Boundary terms in a cluster bound for the Hubbard model with correlated hopping on the chain at n = 3/4

Spin-½ electrons move on an infinite one-dimensional lattice. The bonds are j–(j+1). Each site has two bonds.

  H = Σ_bonds [−t T_ij + κ(X_ij + X_ji)] + Σ_sites U d_i,

with T_ij = Σ_σ (c†_iσ c_jσ + h.c.), n_i = n_i↑ + n_i↓, d_i = n_i↑ n_i↓ and X_ij = Σ_σ (c†_iσ c_jσ + h.c.) n_i,−σ. Here t = 1, κ = 0.8 and U = 3. There are n = 3/4 electrons per site, and e is the ground-state energy per site.

Take 6 consecutive sites, numbered 1 to 6. Which equalities between the means of equivalent operators raise its lower bound on e most, starting from equal weights?

Bounds are rounded outwards (lower ones down, upper ones up). Gaps and percentages come from the printed numbers.

Averaging a ground state over the lattice's symmetries keeps its energy and gives equivalent terms equal means. So if a cluster operator h has the same total coefficient, for each type of term, as one cell of H − μ Σ n_i, then e − 0.75μ = ⟨h⟩, which is at least the lowest level λ of h over all sectors of particle number and Sᶻ. Each bound has its own best μ, and a cluster's means refer to a mixture of the lowest states of h with the right density. The cluster has the bonds 12 23 34 45 56. Equal weights give
  h = −0.2(T_12 + T_23 + T_34 + T_45 + T_56) + 0.5(d_1 + d_2 + d_3 + d_4 + d_5 + d_6) + 0.16(X_12 + X_21 + X_23 + X_32 + X_34 + X_43 + X_45 + X_54 + X_56 + X_65) − μ[(1/6)(n_1 + n_2 + n_3 + n_4 + n_5 + n_6)],
and e ≥ −0.5075 at μ ≈ 1.41. The largest sector has 400 states. Some of the means that should agree are (uncertified)
  T_12 0.703, T_23 0.734, T_34 0.639;
  X_12 0.131, X_21 0.157, X_23 0.100, X_32 0.089, X_34 0.077;
  n_1 0.852, n_2 0.696, n_3 0.702.

Upper bounds come from trial states. Uncorrelated sites, filled at random so as to minimize just the on-site terms, have energy 0. A Hartree–Fock state (local spins up to 0.38, a net spin of 0.38 per site) gives e ≤ −0.4501. Matrix-product states of bond dimension 16, 40 and 100 give e ≤ −0.4688, −0.4698 and −0.4700. A gap is the distance from a lower bound to −0.4700, relative to the energy 0.4700 gained over the uncorrelated sites.

If operators F and G are equivalent in the lattice, a multiple of F − G may be added to h, and the best one forces ⟨F⟩ = ⟨G⟩. Below, operators are averaged over the permutations generated by (1 6)(2 5)(3 4). We write S_i for the spin at i, Y_ij = Σ_σ (c†_iσ c_jσ + h.c.)(n_i,−σ − n_j,−σ)², S_ij = ½ c†_i σ c_j + h.c. (σ being the Pauli matrices) and R_kij = c†_k↑ c†_k↓ (c_i↓ c_j↑ + c_j↓ c_i↑) + h.c. For the five types of operator whose means disagree most, among simple ones on up to three orbitals, imposing just the most violated relation gives
  T_13 − T_24, with mean 0.237: e ≥ −0.5070;
  n_2 T_13 − n_3 T_24, with mean 0.234: e ≥ −0.5068;
  S_3·S_45 − S_1·S_23, with mean 0.218: e ≥ −0.5066;
  S_3·S_4 − S_1·S_2, with mean 0.205: e ≥ −0.5063;
  n_3 T_46 − n_1 T_24, with mean 0.173: e ≥ −0.5071.
Each step below makes such trials and keeps the best, reoptimizing all coefficients.
step | F | G | ⟨F⟩, ⟨G⟩ before | both after | lower bound | its rise as a share of the starting gap
1 | S_3·S_4 | S_1·S_2 | −0.133, −0.338 | −0.238 | −0.5063 | 3.2%
2 | n_1 | n_2 | 0.849, 0.688 | 0.764 | −0.4936 | 34%
3 | X_21 | X_12 | 0.173, 0.080 | 0.116 | −0.4920 | 4.3%
4 | n_2 n_3 n_5 | n_1 n_3 n_4 | 0.351, 0.302 | 0.345 | −0.4903 | 4.5%
5 | n_2 T_13 | n_3 T_24 | 0.212, 0.136 | 0.147 | −0.4897 | 1.6%
6 | n_3 T_12 | n_2 T_34 | 0.582, 0.529 | 0.556 | −0.4894 | 0.8%
7 | S_1·S_4 | S_2·S_5 | 0.057, 0.019 | 0.039 | −0.4891 | 0.8%
8 | n_1 T_24 | n_3 T_46 | 0.243, 0.215 | 0.229 | −0.4889 | 0.5%
9 | n_1 T_23 | n_3 T_12 | 0.574, 0.550 | 0.559 | −0.4888 | 0.3%
10 | n_2 T_56 | n_1 T_45 | 0.527, 0.508 | 0.517 | −0.4886 | 0.5%
11 | Y_34 | Y_12 | 0.239, 0.219 | 0.227 | −0.4886 | 0%
12 | R_123 | R_345 | 0.039, 0.026 | 0.033 | −0.4883 | 0.8%
13 | X_14 | X_36 | −0.003, −0.014 | −0.007 | −0.4882 | 0.3%
14 | T_12 | T_34 | 0.691, 0.682 | 0.689 | −0.4881 | 0.3%
15 | S_1·S_45 | S_2·S_56 | −0.032, −0.045 | −0.035 | −0.4879 | 0.5%

At step 2 the largest mismatch, 0.173 between n_1 T_45 and n_2 T_56, would have gained 0.0029, against 0.0127 for the one kept. Steps 1, 4, 5, 6, 7, 8, 9, 10, 11, 12, 13 and 15 bring in operators that h did not contain. Rounded to three decimals, the final certificate, at μ = 1.4, adds to h
  0.015(S_3·S_4 − S_1·S_2) + 0.277(n_1 − n_2) + 0.042(X_21 − X_12) + 0.118(n_2 n_3 n_5 − n_1 n_3 n_4) + 0.017(n_2 T_13 − n_3 T_24) − 0.002(n_3 T_12 − n_2 T_34) − 0.007(S_1·S_4 − S_2·S_5) + 0.018(n_1 T_24 − n_3 T_46) + 0.01(n_1 T_23 − n_3 T_12) + 0.008(n_2 T_56 − n_1 T_45) + 0.032(Y_34 − Y_12) + 0.027(R_123 − R_345) + 0.022(X_14 − X_36) + 0.037(T_12 − T_34) + 0.019(S_1·S_45 − S_2·S_56).
With 0, 1, 2, … electrons the lowest levels are about 0.00, −0.65, −1.18, −1.46, −1.538, −1.538, −1.46, −1.41, −1.29, −1.10, −0.94, −0.46, 0.20. The proved minimum gives e ≥ −1.5380 + 1.4 × 0.75 = −0.4880. A separate certificate, not shown, has less rounded coefficients, and its own minimum over all particle numbers gives −0.4879.

Optimizing the weights of H's terms imposes 10 relations and gives −0.4857. Whole families, with P_ij = c†_i↑ c†_i↓ c_j↓ c_j↑ + h.c., add to that:
family | more relations | lower bound | share of that gap closed
+ S_k·S_ij | 14 | −0.4853 | 2.5%
+ n_k S_i·S_j | 14 | −0.4854 | 1.9%
+ S_i·S_j | 4 | −0.4856 | 0.6%
+ R_kij | 14 | −0.4856 | 0.6%
+ d_k S_i·S_j | 14 | −0.4856 | 0.6%
+ the families on up to two orbitals together | 38 | −0.4854 | 1.9%
+ the families on up to three orbitals together | 126 | −0.4850 | 4.5%
The single families' largest mismatches at the optimized weights are S_1·S_45 −0.035 against S_2·S_56 −0.056; n_3 S_1·S_4 0.012 against n_3 S_2·S_5 0.001; S_2·S_4 −0.044 against S_1·S_3 −0.054; R_312 0.031 against R_123 0.026; d_1 S_4·S_5 −0.0008 against d_2 S_5·S_6 −0.0010.
The families X_ij, d_k T_ij, n_k T_ij, n_i d_j, T_ij, n_i n_j, P_ij, Y_ij, d_i d_j and n_k n_i n_j, with 66 relations in all, gain next to nothing alone and have no row. The last row took 140 s from a warm start, and the 15 chosen relations reach 87% of its gain over their starting point.

The gap 0.0150 of the best bound splits among the terms of H by the difference of their uncertified means:
term | coefficient per site | mean in the bound | in the best trial state | part of the gap
d_i | 3 | 0.00563 | 0.00529 | −0.0010
T_ij | −1 | 0.67074 | 0.64449 | 0.0263
X_ij | 1.6 | 0.10555 | 0.09912 | −0.0103

Result: −0.4850 ≤ e ≤ −0.4700, a gap of 3.2%. The lower bound comes from adding the families on up to three orbitals together, by a separate certificate that is not shown. The best mean-field energy found, −0.4501, is too high by 0.0199 to 0.0349.